Onsager's bound for 60 fermions with six internal states around a charge 60

In atomic units and in the continuum, 60 fermions of unit mass, each with six internal states, around a fixed charge 60 have H = Σ (pᵢ²/2 − 60/rᵢ) + Σ 1/rᵢⱼ, with 1770 pairs. Bound the lowest energy E.

Final and intermediate bounds are rounded outwards (lower ones down, upper ones up), with their coefficients rounded in the safe direction. Gaps and percentages come from the printed numbers.

1. Bare shells. The repulsion is positive and can be dropped. The levels −1800/n², with 6n² places each, fill as 6, 24, 30, so E ≥ −1800·(6 + 24/4 + 30/9) = −27600.

2. Screened shells. Let v = δ/(e^(δr) − 1). Lowering the centrifugal 1/r² to v² + δv makes −60v solvable (Eckart), with levels −(60/n − nδ/2)²/2 for all ℓ < n. Once n²δ ≥ 120 a level counts as 0, which is higher. Their filled sum is at least
S = −3(60 − δ/2)² − 12(30 − δ)² − 15(20 − 3δ/2)² = −27600 + 1800δ − 93δ²/2.
A cloud with potential Q(1/r − v) turns p²/2 − 60/r into Q/60 of the screened operator plus 1 − Q/60 of the bare one, and each is filled separately.

3. One kernel for everything. The kernel w = 1/r − v has a positive Fourier transform (Mathieu's inequality), and w(0) = δ/2. So the w-energy of 60 unit charges and a central −Q, self-energies included, isn't negative: Σ 1/rᵢⱼ ≥ QΣ w(rᵢ) − (60 + Q²)δ/4. Here and below, the rows show the best Q from a scan of integers, and a few others.
Q = 30: E ≥ (1/2)S − (1/2)·27600 − (60/4 + 900/4)δ ≥ −27600 + 660δ − 23.25δ², at least −22920 for δ = 14.
Q = 40: E ≥ (2/3)S − (1/3)·27600 − (60/4 + 1600/4)δ ≥ −27600 + 785δ − 31δ², at least −22640 for δ = 13.
Q = 60: E ≥ S − (60/4 + 3600/4)δ ≥ −27600 + 885δ − 46.5δ², at least −23390 for δ = 9.5.

4. Onsager's inequality. The kernel (1 − e^(−μr))/r < 1/r is positive definite, and completing its square about a potential u(r)/r with u(0) = 0 gives Σ 1/rᵢⱼ ≥ Σ u(rᵢ)/rᵢ − ½∫(u′² + u″²/μ²)dr − 30μ. For u = Q(1 − rv) the integral term is Q²(δ + δ³/(5μ²))(15 − π²)/36, and (15 − π²)/36 < 1/7. The best μ/δ is near (Q²/525)^(1/3).
Q = 30, μ = 1.2δ: E ≥ (1/2)S − (1/2)·27600 − (900/7 + 900/(35·1.2²) + 60·1.2/2)δ ≥ −27600 + 717.5δ − 23.25δ², at least −22070 for δ = 15.
Q = 45, μ = 1.6δ: E ≥ (3/4)S − (1/4)·27600 − (2025/7 + 2025/(35·1.6²) + 60·1.6/2)δ ≥ −27600 + 990.1δ − 34.88δ², at least −20580 for δ = 14.
Q = 60, μ = 1.9δ: E ≥ S − (3600/7 + 3600/(35·1.9²) + 60·1.9/2)δ ≥ −27600 + 1200δ − 46.5δ², at least −19860 for δ = 13.

5. A trial state. For this bound, take the filling 1s⁶ 2p¹⁸ 2s⁶ 3d³⁰, which needn't be the atom's own. Average over determinants and drop exchange. By Newton's theorem each pair repels by at most ⟨1/r⟩ of its later member, so each subshell sees a point charge Z* and can be hydrogenic. Within a nodeless one there is a further factor 1 − C(4n, 2n)/16ⁿ, at most 5/8 for 1s, 0.73 for 2p and 0.78 for 3d. Some combination of hydrogenic 1s and 2s is orthogonal to the 1s already chosen, and serves as 2s with energy at most −Z*²/8.
1s⁶: Z* = 60 − 2.5·5/8 = 58.4375, energy −6·58.4375²/2 ≤ −10244
2p¹⁸: Z* = 60 − 6 − 8.5·0.73 = 47.795, energy −18·47.795²/8 ≤ −5139
2s⁶: Z* = 60 − 24 − 2.5 = 33.5, energy −6·33.5²/8 ≤ −841
3d³⁰: Z* = 60 − 30 − 14.5·0.78 = 18.69, energy −30·18.69²/18 ≤ −582
The sum is −16806, and rounding up, E ≤ −16800.

Result: −19860 ≤ E ≤ −16800. Relative to the trial state's total binding, 16800, the gaps are 64.3% (no repulsion), 34.8% (Onsager, one kernel) and 18.2% (Onsager). Screening with Q = 60 closes 71.7% of the first gap.

Uncertified slack: at Q = 60 and δ = 13 the true one-particle levels are 1s⁶ −1431, 2s⁶ −145, 2p¹⁸ −132, 3s⁶ −0.13, with 24 left near zero. They sum to about −11833, against S ≈ −12058, so step 2 loses 225. A numerical mean field with exchange gives −17648, which is 848 below the trial bound. That leaves 1987 of the gap 3060 to Onsager's step and that estimate's own error.

Second case. 60 fermions of unit mass, each with six internal states, around a fixed charge 69 have H = Σ (pᵢ²/2 − 69/rᵢ) + Σ 1/rᵢⱼ, with 1770 pairs.

1. Bare shells. The levels −4761/(2n²), with 6n² places each, fill as 6, 24, 30, so E ≥ −(4761/2)·(6 + 24/4 + 30/9) ≥ −36510.

2. Screened shells. Their filled sum is at least
S = −3(69 − δ/2)² − 12(69/2 − δ)² − 15(23 − 3δ/2)² = −36501 + 2070δ − 93δ²/2.

3. Onsager's inequality. The kernel (1 − e^(−μr))/r < 1/r is positive definite, and completing its square about a potential u(r)/r with u(0) = 0 gives Σ 1/rᵢⱼ ≥ Σ u(rᵢ)/rᵢ − ½∫(u′² + u″²/μ²)dr − 30μ. The best μ/δ is near (Q²/525)^(1/3).
Q = 30, μ = 1.2δ: E ≥ (10/23)S − (13/23)·36510 − (900/7 + 900/(35·1.2²) + 60·1.2/2)δ ≥ −36510 + 717.5δ − 20.22δ², at least −30150 for δ = 18.
Q = 45, μ = 1.6δ: E ≥ (15/23)S − (8/23)·36510 − (2025/7 + 2025/(35·1.6²) + 60·1.6/2)δ ≥ −36510 + 990.1δ − 30.33δ², at least −28440 for δ = 16.
Q = 60, μ = 1.9δ: E ≥ (20/23)S − (3/23)·36510 − (3600/7 + 3600/(35·1.9²) + 60·1.9/2)δ ≥ −36510 + 1200δ − 40.44δ², at least −27610 for δ = 15.
Q = 69, μ = 2.1δ: E ≥ S − (4761/7 + 4761/(35·2.1²) + 60·2.1/2)δ ≥ −36510 + 1296δ − 46.5δ², at least −27480 for δ = 14.

4. A trial state.
1s⁶: Z* = 69 − 2.5·5/8 = 67.4375, energy −6·67.4375²/2 ≤ −13643
2p¹⁸: Z* = 69 − 6 − 8.5·0.73 = 56.795, energy −18·56.795²/8 ≤ −7257
2s⁶: Z* = 69 − 24 − 2.5 = 42.5, energy −6·42.5²/8 ≤ −1354
3d³⁰: Z* = 69 − 30 − 14.5·0.78 = 27.69, energy −30·27.69²/18 ≤ −1277
The sum is −23531, and rounding up, E ≤ −23530.

Result: −27480 ≤ E ≤ −23530. Relative to the trial state's total binding, 23530, the gaps are 55.2% (no repulsion) and 16.8% (Onsager). Screening with Q = 69 closes 69.6% of the first gap.

Uncertified slack: at Q = 69 and δ = 14 the true one-particle levels are 1s⁶ −1922, 2s⁶ −210, 2p¹⁸ −195, 3s⁶ −2.0, with 24 left near zero. They sum to about −16314, against S ≈ −16635, so step 2 loses 321. A numerical mean field with exchange gives −24639, which is 1109 below the trial bound. That leaves 2520 of the gap 3950 to Onsager's step and that estimate's own error.